Ground state of a quantum graph with three independent loops and seven Dirichlet ends

The wires are AB, BC, CD, CF, DE, DG, DL, EI, FH, GJ, HI, HK, IJ, IL, KM, BO, EO, FO, GO, JO, KO, LO of length 1. On each, the Hamiltonian is −d²/dx². At an end marked O, ψ = 0. At the vertices A to M, ψ is continuous and its outgoing slopes add up to zero. Bound the lowest level λ₁.

Bounds are rounded outwards (lower ones down, upper ones up), and the tabulated energies are rounded up. Gaps come from the printed bounds.

The total length is 22, and cutting AB or KM would isolate a part from O, so rearrangement onto an interval with one free end gives λ₁ ≥ π²/1936 ≥ 0.00509.

The torsion function w solves −w″ = 1. Its vertex values, named after the vertices, obey Σ(own − neighbour's)/ℓ = Σℓ/2, summed over a vertex's wires, of lengths ℓ:

2A − 2B = 1
−2A + 6B − 2C = 3
−2B + 6C − 2D − 2F = 3
−C + 4D − E − G − L = 2
−2D + 6E − 2I = 3
−2C + 6F − 2H = 3
−2D + 6G − 2J = 3
−2F + 6H − 2I − 2K = 3
−E − H + 4I − J − L = 2
−2G − 2I + 6J = 3
−2H + 6K − 2M = 3
−2D − 2I + 6L = 3
−2K + 2M = 1

So (A, B, C, D, E, F, G, H, I, J, K, L, M) = (690, 583, 738, 711, 581, 599, 516, 738, 711, 516, 583, 581, 690)/214.

wire | ℓ | w, with x from the first end | maximum | ∫w | ∫w²
AB | 1 | 345/107 − x²/2 | 3.224 at A | 3.058 | 9.37
BC | 1 | 583/214 + 131x/107 − x²/2 | 3.449 at C | 3.170 | 10.09
CD | 1 | 369/107 + 40x/107 − x²/2 | 3.518 at x = 40/107 | 3.469 | 12.04
CF | 1 | 369/107 − 16x/107 − x²/2 | 3.449 at C | 3.207 | 10.32
DE | 1 | 711/214 − 23x/214 − x²/2 | 3.322 at D | 3.102 | 9.65
DG | 1 | 711/214 − 44x/107 − x²/2 | 3.322 at D | 2.950 | 8.77
DL | 1 | 711/214 − 23x/214 − x²/2 | 3.322 at D | 3.102 | 9.65
EI | 1 | 581/214 + 237x/214 − x²/2 | 3.322 at I | 3.102 | 9.65
FH | 1 | 599/214 + 123x/107 − x²/2 | 3.449 at H | 3.207 | 10.32
GJ | 1 | 258/107 + x/2 − x²/2 | 2.536 at x = 1/2 | 2.495 | 6.22
HI | 1 | 369/107 + 40x/107 − x²/2 | 3.518 at x = 40/107 | 3.469 | 12.04
HK | 1 | 369/107 − 24x/107 − x²/2 | 3.449 at H | 3.170 | 10.09
IJ | 1 | 711/214 − 44x/107 − x²/2 | 3.322 at I | 2.950 | 8.77
IL | 1 | 711/214 − 23x/214 − x²/2 | 3.322 at I | 3.102 | 9.65
KM | 1 | 583/214 + x − x²/2 | 3.224 at M | 3.058 | 9.37
BO | 1 | 583/214 − 238x/107 − x²/2 | 2.724 at B | 1.445 | 2.71
EO | 1 | 581/214 − 237x/107 − x²/2 | 2.715 at E | 1.441 | 2.69
FO | 1 | 599/214 − 246x/107 − x²/2 | 2.799 at F | 1.483 | 2.85
GO | 1 | 258/107 − 409x/214 − x²/2 | 2.411 at G | 1.289 | 2.15
JO | 1 | 258/107 − 409x/214 − x²/2 | 2.411 at J | 1.289 | 2.15
KO | 1 | 583/214 − 238x/107 − x²/2 | 2.724 at K | 1.445 | 2.71
LO | 1 | 581/214 − 237x/107 − x²/2 | 2.715 at L | 1.441 | 2.69

For a positive function, the least value of −w″/w is a lower bound (Barta), so λ₁ ≥ 1/max w ≥ 0.2842. As a trial state, w gives λ₁ ≤ ∫w/∫w² ≈ 56.44/164.0, at most 0.3442.

Grounding one more vertex (ψ = 0 there) gives a lowest level of at most λ₂. The new torsion function peaks at 3.393 for A, 3.250 for B, 2.812 for C, 2.830 for D, 2.901 for E, 2.694 for F, 3.095 for G, 2.812 for H, 2.830 for I, 3.095 for J, 3.250 for K, 2.901 for L and 3.393 for M. With F grounded it has A = 269/106, B = 108/53, C = 110/53, D = 285/106, E = 243/106, G = 111/53, H = 110/53, I = 285/106, J = 111/53, K = 108/53, L = 243/106, M = 269/106 and peaks on DE, on DL, on EI and on IL, so Barta gives λ₂ ≥ 0.371.

With more digits, the energy of w is 56.443/163.98 ≈ 0.3442, and its variance is 22/163.98 − 0.3442² ≈ 0.0157. Temple's bound is 0.3442 − 0.0157/(0.371 − 0.3442), which leaves nothing. Each further step solves −v″ = w and replaces w by v. The table gives its energy and variance, and Temple's bound both with λ₂ ≥ 0.371 and with λ₂ ≥ 0.661, which an exact count of levels proves.

step | upper | variance | lower, with 0.371 | with 0.661 | smaller gap/upper | time so far
1 | 0.3442 | 0.0157 | no bound | 0.2946 | 14% | <1 ms
2 | 0.34200 | 7.7×10⁻⁵ | 0.33934 | 0.34175 | 0.073% | 3 ms
3 | 0.341933 | 4.54×10⁻⁶ | 0.341776 | 0.341918 | 0.0044% | 6 ms
4 | 0.34192603 | 6.15×10⁻⁷ | 0.3419048 | 0.3419241 | 0.00056% | 9 ms